Ising square-lattice fragment of seven spins with a staggered mode

With Pauli matrices X, Y, Z, and no cut-off on the quanta, whose energy is the unit,
H = h + a†a + gV(a + a†), g = 0.2,
h = 0.5(X₁ + X₂ + X₃ + X₄ + X₅ + X₆ + X₇) + 0.5(Z₁Z₂ + Z₂Z₃ + Z₂Z₆ + Z₃Z₄ + Z₄Z₅ + Z₄Z₆ + Z₄Z₇),
V = Z₁ − Z₂ + Z₃ − Z₄ + Z₅ + Z₆ + Z₇.
Enclose the lowest energy E.

Bounds are rounded outwards (lower ones down, upper ones up). Gaps come from the printed numbers.

h has the lowest level −4.603. With |A|² = A†A, dropping |a + gV|² leaves h − 0.04V² ≥ −6.125, where
V² = 7 − 2(Z₁Z₂ − Z₁Z₃ + Z₁Z₄ − Z₁Z₅ − Z₁Z₆ − Z₁Z₇ + Z₂Z₃ − Z₂Z₄ + Z₂Z₅ + Z₂Z₆ + Z₂Z₇ + Z₃Z₄ − Z₃Z₅ − Z₃Z₆ − Z₃Z₇ + Z₄Z₅ + Z₄Z₆ + Z₄Z₇ − Z₅Z₆ − Z₅Z₇ − Z₆Z₇).
The bound ignores the commutators
C = [h, V] = −i(Y₁ − Y₂ + Y₃ − Y₄ + Y₅ + Y₆ + Y₇),
D = [V, C] = −2(X₁ + X₂ + X₃ + X₄ + X₅ + X₆ + X₇),
C†C = 7 − 2(Y₁Y₂ − Y₁Y₃ + Y₁Y₄ − Y₁Y₅ − Y₁Y₆ − Y₁Y₇ + Y₂Y₃ − Y₂Y₄ + Y₂Y₅ + Y₂Y₆ + Y₂Y₇ + Y₃Y₄ − Y₃Y₅ − Y₃Y₆ − Y₃Y₇ + Y₄Y₅ + Y₄Y₆ + Y₄Y₇ − Y₅Y₆ − Y₅Y₇ − Y₆Y₇).

Eigenstates have ⟨[H, Va]⟩ = ⟨(C − V)a − gV²⟩ = 0. Adding cg times this and its adjoint turns the square into |a + g(1 − c)V − gcC|², and leaves h − g²[(1 + c²)V² − c(1 − c)D + c²C†C]. Its lowest level, a lower bound on E for any c, is at least −6.121 at c = 0.02, −6.120 at 0.03, −6.119 at 0.05, −6.125 at 0.1 and −6.141 at 0.15 (near the best of eleven values tried, 60 ms in all). For c = 0.05 the operator is
h − 0.0401V² + 0.0019D − 0.0001C†C = −0.2814 + 0.4962(X₁ + X₂ + X₃ + X₄ + X₅ + X₆ + X₇) + 0.0002(Y₁Y₂ − Y₁Y₃ + Y₁Y₄ − Y₁Y₅ − Y₁Y₆ − Y₁Y₇ + Y₂Y₃ − Y₂Y₄ + Y₂Y₅ + Y₂Y₆ + Y₂Y₇ + Y₃Y₄ − Y₃Y₅ − Y₃Y₆ − Y₃Y₇ + Y₄Y₅ + Y₄Y₆ + Y₄Y₇ − Y₅Y₆ − Y₅Y₇ − Y₆Y₇) + 0.5802(Z₁Z₂ + Z₂Z₃ + Z₂Z₆ + Z₃Z₄ + Z₄Z₅ + Z₄Z₆ + Z₄Z₇) − 0.0802(Z₁Z₃ − Z₁Z₄ + Z₁Z₅ + Z₁Z₆ + Z₁Z₇ + Z₂Z₄ − Z₂Z₅ − Z₂Z₇ + Z₃Z₅ + Z₃Z₆ + Z₃Z₇ + Z₅Z₆ + Z₅Z₇ + Z₆Z₇).

The adiabatic bound works with the coordinate q = (a + a†)/2 instead. The zero-point energy of an oscillator of frequency κ gives a†a ≥ (1 − κ²)q² − (1 − κ)/2, and what is left can be minimized at each q. The lowest level of h + 0.4qV is concave in q, so it lies above its chords, and its slope is at most 2.8 in size. At q = 0, ±0.2, …, ±1.6 it is at least −4.604, −5.017, −5.491, −5.981, −6.482, −6.991, −7.507, −8.029, −8.555. With κ = 0.15 the worst piece is −4.375 − 2.61q + 0.9775q² − 0.425, at q ≈ 1.335, so E ≥ −6.543. A finer and wider grid gives −6.542 at κ = 0.15, and a coherent state at q = 1.3 gives E ≤ −6.077.

Ritz gives −5.344 with 1 quantum, −5.721 with 2, −6.018 with 4 and −6.08876 with 8. From below, E ≥ x if every 128×128 pivot Fₙ = h + n − x − (n + 1)g²VFₙ₊₁⁻¹V is positive, where a completed square shows Fₙ ≥ n/2 for large n. With that and Ritz at 23 quanta, E is in [−6.0892944, −6.0892943] (0.3 s). Relative to the shift from h's level (≈ 1.49) the gaps are 2.4% (square), 2.0% (commutator) and 30% (adiabatic).

uncertified means | h | V² | D | C†C
lowest level at c = 0 | −4.43 | 42.43 | 5.36 | 5.94
at c = 0.05 | −4.42 | 42.55 | 5.31 | 5.97
Ritz state, with ⟨a†a⟩ ≈ 1.7 | −4.38 | 43.14 | 5.00 | 6.67

As g varies, with the lower bounds on the left:
g | square | commutator (c) | adiabatic (κ) | E | coherent state
0.05 | −4.683 | −4.682 (0.1) | −4.869 (0.7) | [−4.676, −4.675] | −4.643
0.1 | −4.939 | −4.936 (0.1) | −5.257 (0.45) | [−4.917, −4.916] | −4.891
0.15 | −5.407 | −5.403 (0.05) | −5.793 (0.25) | [−5.375, −5.374] | −5.358
0.2 | −6.125 | −6.119 (0.05) | −6.542 (0.15) | [−6.090, −6.089] | −6.077
0.3 | −8.357 | −8.352 (0.03) | −8.802 (0.05) | [−8.325, −8.324] | −8.314
0.4 | −11.650 | −11.646 (0.02) | −12.111 (0.05) | [−11.622, −11.621] | −11.615